The saturation field of a spin-(1, ½) Heisenberg strip with two sites, one triangle and two pentagons per cell

Each cell n ∈ ℤ has spins aₙ and bₙ of lengths 1 and ½ (ħ = 1), and

H = H₀ − h Sᶻ_total, with H₀ = Σₙ [aₙ·bₙ + aₙ·bₙ₊₁ + aₙ·aₙ₊₂ + bₙ·aₙ₊₂].

Bracket h_sat, the least h at which the polarized state is a ground state.

Upper bounds are rounded up.

The polarized state has ⟨H₀⟩ = 3 × 1/2 + 1 = 2.5 per cell. A magnon (one spin lowered by a step) of momentum k costs an eigenvalue of h + T, where the Hermitian matrix T has

T_aa = −3.5 + 2 cos 2k, T_bb = −3, T_ab = 0.5√2 (1 + e^(ik) + e^(−2ik)).

With u = cos k, det(h + T) = h² + 4u²h − 8.5h − 4u³ − 14u² + 2u + 16. This is h(h − 4.5) at k = 0 and h² − 4.5h + 4 at k = π. Over all k, the largest root in h occurs at k ≈ 0.533π. Below it a magnon lowers the energy, so h_sat ≥ h₁ ≈ 5.723036.

For each spin let ν = s − Sᶻ and β = S⁺/√(2s). Then, summing the quadratic form over sites, H = const + β†(h + T)β + V, with

V = Σₙ [ν(aₙ)ν(bₙ) + ν(aₙ)ν(bₙ₊₁) + ν(aₙ)ν(aₙ₊₂) + ν(bₙ)ν(aₙ₊₂) + (h − 3.5) ν(aₙ)(ν(aₙ) − 1)/2].

Every part is nonnegative at h₁, so h_sat = h₁ exactly.

For comparison, H is the sum of the translates of

K = (1/2) (a₁·b₁ + a₂·b₂) + a₁·b₂ + a₁·a₃ + b₁·a₃ − h[(1/3) (aᶻ₁ + aᶻ₂ + aᶻ₃) + (1/2) (bᶻ₁ + bᶻ₂)],

whose polarized state lies below all its states with 1, 2, 3 and 4 magnons beyond h ≈ 8.2733, 6.782, 5.107 and 3.970 respectively (no larger number needs more than the highest of these), so h_sat ≤ 8.274. Adding to K the best terms that cancel between translates gives 5.72304.

With coupling g on bₙ·aₙ₊₂, the cluster a₁…b₃ confirms each h₁ as h_sat to 0.00001:

g | h₁ | reached at
−1 | 5.1526 | k ≈ 0.467π
0.25 | 5.3754 | k ≈ 0.497π
0.5 | 5.4629 | k ≈ 0.507π
1.5 | 6.1230 | k ≈ 0.561π
2 | 6.6474 | k ≈ 0.583π
3 | 7.9086 | k ≈ 0.610π